Testing the harmonic approximation for a particle on the 4-sphere

(a) A particle on the unit 4-sphere has H = −∇² + V with V = −cos θ − 16 cos²θ (ħ²/2m = 1), where θ is the angle from a pole. E₀ is its lowest energy. Let C be the estimate of E₀ from the harmonic approximation at the minimum of V. Prove or refute the claim E₀ ≥ C.
(b) As in (a), with V = −2 cos θ − 16 cos²θ.
(c) As in (a), with V = −4 cos θ − 16 cos²θ.

Bounds are rounded outwards (lower ones down, upper ones up), and in the proof C is rounded towards E₀. Gaps and percentages come from the rounded numbers as printed.

(a) The ground state has no node, so work among functions of θ alone. Here ∇²ψ = ψ″ + 3ψ′ cot θ, with weight sin³θ. With c = cos θ ∈ [−1, 1], V = −16c² − c.

V is least at θ = 0, where V ≈ −17 + (33/2)θ², a 4-dimensional oscillator. So C = −17 + 4√(33/2) = 2√66 − 17 > −0.76.

Take ψ = 1 + 2c, so that ψ′ = −2 sin θ. Averaging over the normalized measure, ⟨cⁿ⁺²⟩/⟨cⁿ⟩ = (n + 1)/(n + 5) and odd moments vanish, so ⟨c²⟩ = 1/5 and ⟨c⁴⟩ = 3/35. Then
  norm = ⟨4c² + 4c + 1⟩ = 4/5 + 1 = 9/5
  kinetic = ⟨−4c² + 4⟩ = −4/5 + 4 = 16/5
  potential = ⟨−64c⁴ − 68c³ − 20c² − c⟩ = −192/35 − 4 = −332/35
and E₀ ≤ (16/5 − 332/35)/(9/5) = −220/63 < −3.49. That is less than C, so the claim is false.

A valid lower bound. For real W(θ), integrating ‖ψ′ + Wψ‖² by parts gives H = A†A + U, with A = d/dθ + W and U = V + div W − W², where div W = W′ + 3W cot θ. As A†A ≥ 0, E₀ ≥ inf U, and a number lies under U if the difference can be written with no negative term. With W = (kc² + bc + a) sin θ, U = k²c⁶ + 2bkc⁵ + (2ak + b² − k²)c⁴ + (2ab − 2bk + 6k)c³ + (a² − 2ak − b² + 5b − 16)c² + (−2ab + 4a − 2k − 1)c − a² − b, and inf U is largest near a = 0.639, b = 3.17 and k = −0.805. For W = (−4c²/5 + 16c/5 + 3/5) sin θ,
  div W = −24c³/5 + 16c² + 4c − 16/5 and W² = −16c⁶/25 + 128c⁵/25 − 216c⁴/25 − 224c³/25 + 223c²/25 + 96c/25 + 9/25
  U = 16c⁶/25 − 128c⁵/25 + 216c⁴/25 + 104c³/25 − 223c²/25 − 21c/25 − 89/25
  U + 59/10 = (c − 3/4)²[(c + 2/3)²[(1 − c)(328/75 − 16c/25) + 31/15] + 2(c + 4/5)² + (c/675 + 277/17100)] + (867/7600)(c + 3/34)² ≥ 0
so E₀ ≥ −59/10 = −5.9.

So −5.90 ≤ E₀ ≤ −3.49, a gap of 20% of the zero-point energy (11.8). Numerically (uncertified) E₀ ≈ −5.231. On the same scale the lower bound misses it by 5.7%, and the upper by 15%. C ≈ −0.752 lies above the numerical E₀ by 38% of that scale.

(b) With c = cos θ ∈ [−1, 1], V = −16c² − 2c.

V is least at θ = 0, where V ≈ −18 + 17θ², a 4-dimensional oscillator. So C = −18 + 4√17 > −1.51.

Take ψ = 1 + 2c, so that ψ′ = −2 sin θ. Averaging over the normalized measure, ⟨cⁿ⁺²⟩/⟨cⁿ⟩ = (n + 1)/(n + 5) and odd moments vanish, so ⟨c²⟩ = 1/5 and ⟨c⁴⟩ = 3/35. Then
  norm = ⟨4c² + 4c + 1⟩ = 4/5 + 1 = 9/5
  kinetic = ⟨−4c² + 4⟩ = −4/5 + 4 = 16/5
  potential = ⟨−64c⁴ − 72c³ − 24c² − 2c⟩ = −192/35 − 24/5 = −72/7
and E₀ ≤ (16/5 − 72/7)/(9/5) = −248/63 < −3.93. That is less than C, so the claim is false.

A valid lower bound. With W = (bc + a) sin θ, U = b²c⁴ + 2abc³ + (a² − b² + 5b − 16)c² + (−2ab + 4a − 2)c − a² − b, and inf U is largest near a = 0.777 and b = 2.59. For W = (8c/3 + 2/3) sin θ,
  div W = 40c²/3 + 8c/3 − 8/3 and W² = −64c⁴/9 − 32c³/9 + 20c²/3 + 32c/9 + 4/9
  U = 64c⁴/9 + 32c³/9 − 28c²/3 − 26c/9 − 28/9
  U + 41/6 = 64c⁴/9 + 32c³/9 − 28c²/3 − 26c/9 + 67/18 = (64/9)(c² + c/4 − 7/10)² + (8/45)(c − 9/8)² + 23/1800 ≥ 0
so E₀ ≥ −41/6 > −6.84.

So −6.84 ≤ E₀ ≤ −3.93, a gap of 24% of the zero-point energy (12.2). Numerically (uncertified) E₀ ≈ −5.822. On the same scale the lower bound misses it by 8.3%, and the upper by 16%. C ≈ −1.508 lies above the numerical E₀ by 35% of that scale.

(c) With c = cos θ ∈ [−1, 1], V = −16c² − 4c.

V is least at θ = 0, where V ≈ −20 + 18θ², a 4-dimensional oscillator. So C = −20 + 4√18 = 12√2 − 20 > −3.1.

Take ψ = 1 + 2c, so that ψ′ = −2 sin θ. Averaging over the normalized measure, ⟨cⁿ⁺²⟩/⟨cⁿ⟩ = (n + 1)/(n + 5) and odd moments vanish, so ⟨c²⟩ = 1/5 and ⟨c⁴⟩ = 3/35. Then
  norm = ⟨4c² + 4c + 1⟩ = 4/5 + 1 = 9/5
  kinetic = ⟨−4c² + 4⟩ = −4/5 + 4 = 16/5
  potential = ⟨−64c⁴ − 80c³ − 32c² − 4c⟩ = −192/35 − 32/5 = −416/35
and E₀ ≤ (16/5 − 416/35)/(9/5) = −304/63 < −4.8. That is less than C, so the claim is false.

A valid lower bound. With W = (bc + a) sin θ, U = b²c⁴ + 2abc³ + (a² − b² + 5b − 16)c² + (−2ab + 4a − 4)c − a² − b, and inf U is largest near a = 1.23 and b = 2.24. For W = (5c/2 + 1) sin θ,
  div W = 25c²/2 + 4c − 5/2 and W² = −25c⁴/4 − 5c³ + 21c²/4 + 5c + 1
  U = 25c⁴/4 + 5c³ − 35c²/4 − 5c − 7/2
  U + 65/8 = 25c⁴/4 + 5c³ − 35c²/4 − 5c + 37/8 = (25/4)(c² + 2c/5 − 5/6)² + (2/3)(c − 5/8)² + 7/288 ≥ 0
so E₀ ≥ −65/8 > −8.2.

So −8.2 ≤ E₀ ≤ −4.8, a gap of 27% of the zero-point energy (12.8). Numerically (uncertified) E₀ ≈ −7.16. On the same scale the lower bound misses it by 8.1%, and the upper by 18%. C ≈ −3.03 lies above the numerical E₀ by 32% of that scale.